Bound states of a waveguide junction with three leads

· · · · A · ·
· · B · C · ↑
← D E F G H I
· J K L M N ·
· · · · O P →

A to P are unit squares. Each arrow continues its row or column to infinity. With hard walls, bound the eigenvalues λₙ of −∇² below the continuum.

Bounds are rounded outwards (lower ones down, upper ones up). Gaps and binding energies come from the printed numbers.

The leads are 1 wide, so the continuum's edge is π² = 9.869604. Cutting off the leads and separating these pieces, with Neumann conditions on all sides that aren't entirely wall, can only lower any level that lies below the edge:

piece | size | hard on | levels/π²
AC | 1×2 | left, right, top | too high: 1 + (1/4)² = 17/16
B | 1×1 | left, right, top | too high: 1 + (1/2)² = 5/4
DJ, FL | 1×2 | bottom, top | 0 + (1/2)² = 1/4; too high: 0 + 1 = 1
EK | 1×2 | bottom | 0 + (1/4)² = 1/16; 0 + (3/4)² = 9/16; too high: 1 + (1/4)² = 17/16
GMO | 1×3 | bottom | 0 + (1/6)² = 1/36; 0 + (1/2)² = 1/4; 0 + (5/6)² = 25/36; too high: 1 + (1/6)² = 37/36
HNP | 1×3 | bottom, top | 0 + (1/3)² = 1/9; 0 + (2/3)² = 4/9; too high: 0 + 1 = 1
I | 1×1 | right, bottom | (1/2)² + (1/2)² = 1/2; too high: (1/2)² + (3/2)² = 5/2

With ten values below 1, at most ten levels lie there. Hard walls around DEFJKL (3×2, with 13/36 and 25/36) and GHMNOP (2×3, with 13/36 and 25/36) prove at least four.

Cut each lead off. A hard wall at the cut raises the levels. A Robin wall with the coefficient κ = √(t − ε), where t is that lead's threshold, can only lower any level that lies below the energy ε. With ε at the edge, finite elements (Lehmann–Goerisch from below, Ritz from above) bracket the count:

lead kept, in widths | Robin levels ≥ | hard levels ≤ | count | time
0 | 2.249, 3.156, 4.765, 5.809, 7.217, 8.450, 8.743, 9.247, 10.12 | 2.294, 3.306, 5.191, 6.227, 8.041, 8.959, 9.708, 11.04 | 7 to 8 | 0.5 s
1/2 | 2.274, 3.237, 4.981, 6.021, 7.575, 8.679, 9.119, 9.344, 10.11 | 2.277, 3.247, 5.022, 6.072, 7.730, 8.840, 9.421, 10.09 | 7 to 8 | 0.6 s
3/2 | 2.275, 3.241, 5.001, 6.046, 7.645, 8.749, 9.235, 9.446, 10.03 | 2.276, 3.243, 5.002, 6.048, 7.655, 8.770, 9.294, 9.605, 10.38 | 8 | 0.9 s

Putting ε at each level gives the lower bounds below, and trial tails that decay at the rate κ give the upper ones. Binding is the edge minus the upper bound.

n | κ | lower | upper | binding/edge | gap/binding
1 | 2.755 | 2.27527 | 2.27530 | 76.9% | 0.00040%
2 | 2.574 | 3.24197 | 3.24200 | 67.2% | 0.00045%
3 | 2.206 | 5.00147 | 5.00152 | 49.3% | 0.0010%
4 | 1.955 | 6.04659 | 6.04666 | 38.7% | 0.0018%
5 | 1.489 | 7.64986 | 7.65003 | 22.5% | 0.0077%
6 | 1.053 | 8.75965 | 8.75984 | 11.2% | 0.017%
7 | 0.7784 | 9.26322 | 9.26352 | 6.14% | 0.049%
8 | 0.6039 | 9.50470 | 9.50477 | 3.70% | 0.019%

So exactly eight levels lie below the edge. The maps give the trial probabilities in percent (uncertified), with the sign of ψ, or ± where both signs matter.

n = 1, with under 1% in the leads:
 ·  ·  · <1  ·  ·
 · <1  · <1  ·  ·
 1  6 12 18  5 <1
 1  5 12 25 10  ·
 ·  ·  ·  3  2  ·

n = 2, with under 1% in the leads:
  ·   ·   ·  <1   ·   ·
  ·  +1   ·  <1   ·   ·
 +9 +25  +6  −3  −3  <1
 +7 +19  +5  −8  −8   ·
  ·   ·   ·  −3  −3   ·

n = 3, with 1% in the leads:
  ·   ·   ·  <1   ·   ·
  ·  <1   ·  −1   ·   ·
 +9  +5 −12 −11  <1  <1
 +7  +4  −9  ±7 +12   ·
  ·   ·   ·  +8 +14   ·

n = 4, with 1% in the leads:
  ·   ·   ·  <1   ·   ·
  ·  <1   ·  +1   ·   ·
 +7  ±2  −5 +16 +20  +2
 +4  ±2  −9  ±6  ±6   ·
  ·   ·   ·  −9 −10   ·

n = 5, with 4% in the leads:
  ·   ·   ·  <1   ·   ·
  ·  +1   ·  <1   ·   ·
−14  +9  ±5  ±5 +17  +6
 −9  ±5  ±4 −11  +8   ·
  ·   ·   ·  −1  +1   ·

n = 6, with 5% in the leads:
  ·   ·   ·  <1   ·   ·
  ·  +3   ·  +7   ·   ·
 ±1 +12  +7 +16  −3  −4
 −2  −8 −10  −8  ±2   ·
  ·   ·   ·  ±1 +11   ·

n = 7, with 12% in the leads:
  ·   ·   ·  <1   ·   ·
  ·  +7   ·  −2   ·   ·
 ±2 +20  ±3  ±4  ±2  −4
 −6  −6  −3 +11  ±2   ·
  ·   ·   ·  ±1 −15   ·

n = 8, with 30% in the leads:
  ·   ·   ·  <1   ·   ·
  ·  +1   ·  −1   ·   ·
 +9  ±4  +3  ±3  ±4 +23
 ±2 −14  ±2  ±2  −1   ·
  ·   ·   ·  +1  <1   ·